Eight spin-½ electrons on Haldane's sphere at 2l = 8 with Coulomb repulsion, total spin 0

N = 8 spin-½ electrons share the 9 orbitals of one Landau level on a sphere, a finite shell with l = 4. That is one flux quantum above the value 2l = N − 1 of the ferromagnetic ν = 1 state. With n_m the number of pairs of angular momentum 2l − m (spin triplets for odd m, singlets otherwise), and Haldane's pseudopotentials V_m as coefficients,
H = 0.9872 n₀ + 0.5085 n₁ + 0.3937 n₂ + 0.3394 n₃ + 0.308 n₄ + 0.2883 n₅ + 0.2757 n₆ + 0.2682 n₇ + 0.2647 n₈.
These are the rounded values for 1/r (in units of e²/εℓ) in the n = 0 Landau level, with r the chord in magnetic lengths ℓ and radius √4. There is no neutralizing background. Bound the lowest energy E with total spin S = 0.

Bounds are rounded outwards (lower ones down, upper ones up), and the certificate's constant down. Gaps come from the printed numbers.

The 9 numbers n_m ≥ 0 sum to 28, of which S(S + 1)/2 + 3N(N − 2)/8 = 18 are triplets. Spread evenly over the pair states they give 12.9397, the mean energy of all 5,292 states with S = S_z = 0. The best S = 0 vector in 1,070 occupation states (40 ms) gives E ≤ 10.8803. Gaps to the upper bound are given as shares of the 2.0594 gained below that mean.

Minimizing ⟨H⟩ over mean n_m, under conditions that every state obeys, bounds E from below. The rank-k density multipole has the square G_k = 8 + 2 Σ R_k(m) n_m ≥ 0, where the 6j symbol in R_k(m) = 9(−1)^m{4 4 8−m; 4 4 k} makes it a polynomial in x = (8 − m)(9 − m)/40 − 1: R₁ = x, R₂ = (120 x² + 3 x − 40)/77. The spin density gives G′_k = 24 + 2 (Σ_triplet − 3 Σ_singlet) R_k n_m ≥ 0.
With G₁ alone, the minimum 10.0462 has n₂ = 10 and n₃ = 18, where R₁ ≈ 0.050, −0.250 and G₁ = 0.
With G₁ and G₂ alone, the minimum 10.7171 has n₁ ≈ 6.51, n₂ = 10, n₃ = 212/39 and n₇ = 490/81, where R₂ ≈ −0.255, −0.514, −0.432, 0.850 and G₁ = G₂ = 0.
With G₁, …, G₃ alone, the minimum 10.7921 has n₁ ≈ 7.77, n₂ ≈ 9.81, n₅ ≈ 9.15, n₆ ≈ 0.191 and n₇ ≈ 1.08, where R₃ ≈ −0.509, −0.155, 0.248, −0.217, −0.700 and G₁ = G₂ = G₃ = 0.
Each row gives the bound, and the multipole that its minimum violates most (relative to its constant term), both from unrounded n_m.
conditions | E ≥ | gap | worst multipole | time
G_k, k ≤ 1 | 10.0462 | 41% | G₂ = −18 | <1 ms
G_k, k ≤ 2 | 10.7171 | 7.9% | G₃ = −6.7 | <1 ms
G_k, k ≤ 3 | 10.7921 | 4.3% | G′₄ = −11 | <1 ms
all G_k, G′_k | 10.8017 | 3.8% | all ≥ 0 | 2 ms
Onsager's choice, subtracting the potential's own multipole expansion, gives 10.6069 (gap 13%).

A rounded certificate for the full linear program subtracts
0.1329 G₁ + 0.0553 G₂ + 0.0134 G₃ + 0.0009 G′₄ + 0.0001 G′₅ + 0.0012 (triplets − 18)
from H, leaving the constant −1.615200 and pair energies ≥ 0.443280. So E ≥ 28·0.443280 − 1.615200 ≥ 10.7966. The best trial state's excess of 0.0837 over that sits, by unrounded values, in G₂ (47%), G₃ (22%), G′₄ (17%) and n₈ (6%), with the other 8% in smaller terms. The unrounded certificate, which isn't printed, proves the stronger 10.8017.

For cubic O, O†O + OO† has no three-body part, so it constrains the n_m too. Its positivity for O = a†a†a† (T1: 18 blocks up to 3×3, 20 ms) gives 10.8550 (gap 1.2%). Adding O = a†a†a (T2: 24 blocks up to 9×9, 50 ms) gives 10.8715 (gap 0.43%). In all, 10.8715 ≤ E ≤ 10.8803, with the lower bound from the run with T2, whose own certificate isn't printed.

The mean n_m at each optimum, and the structure factor from all the unrounded n_m (uncertified):
m | x | spread evenly | linear program | + T1, T2 | best trial
0 | 0.80 | 3.78 | 0 | 0.00 | 0.003
1 | 0.40 | 7.50 | 8.24 | 10.00 | 10.12
2 | 0.05 | 2.89 | 7.76 | 3.06 | 2.87
3 | −0.25 | 5.50 | 2.51 | 5.14 | 5.17
4 | −0.50 | 2.00 | 0.61 | 3.76 | 3.72
5 | −0.70 | 3.50 | 6.05 | 2.06 | 2.12
6 | −0.85 | 1.11 | 1.62 | 2.60 | 2.78
7 | −0.95 | 1.50 | 1.20 | 0.80 | 0.59
8 | −1.00 | 0.22 | 0 | 0.57 | 0.63
G_k/8 for k = 1, …, 8, linear program: 0, 0, 0, 0.41, 1.79, 1.10, 0.48, 0.59.
+ T1, T2: 0.00, 0.07, 0.17, 0.35, 0.47, 0.70, 0.99, 1.24.
Best trial: 0.00, 0.09, 0.17, 0.30, 0.47, 0.68, 0.95, 1.31.

The same conditions, spin by spin:
S | E ≥ | E ≤
0 | 10.8715 | 10.8803
1 | 10.8680 | 10.8909
2 | 10.8632 | 10.9142
3 | 10.8605 | 10.9556
4 | 10.8898 | 11.0317
The ground state must have S ≤ 3. A Zeeman term −B S_z forces S = 4 when B > 0.1712, and can't when 0 ≤ B < 0.0023.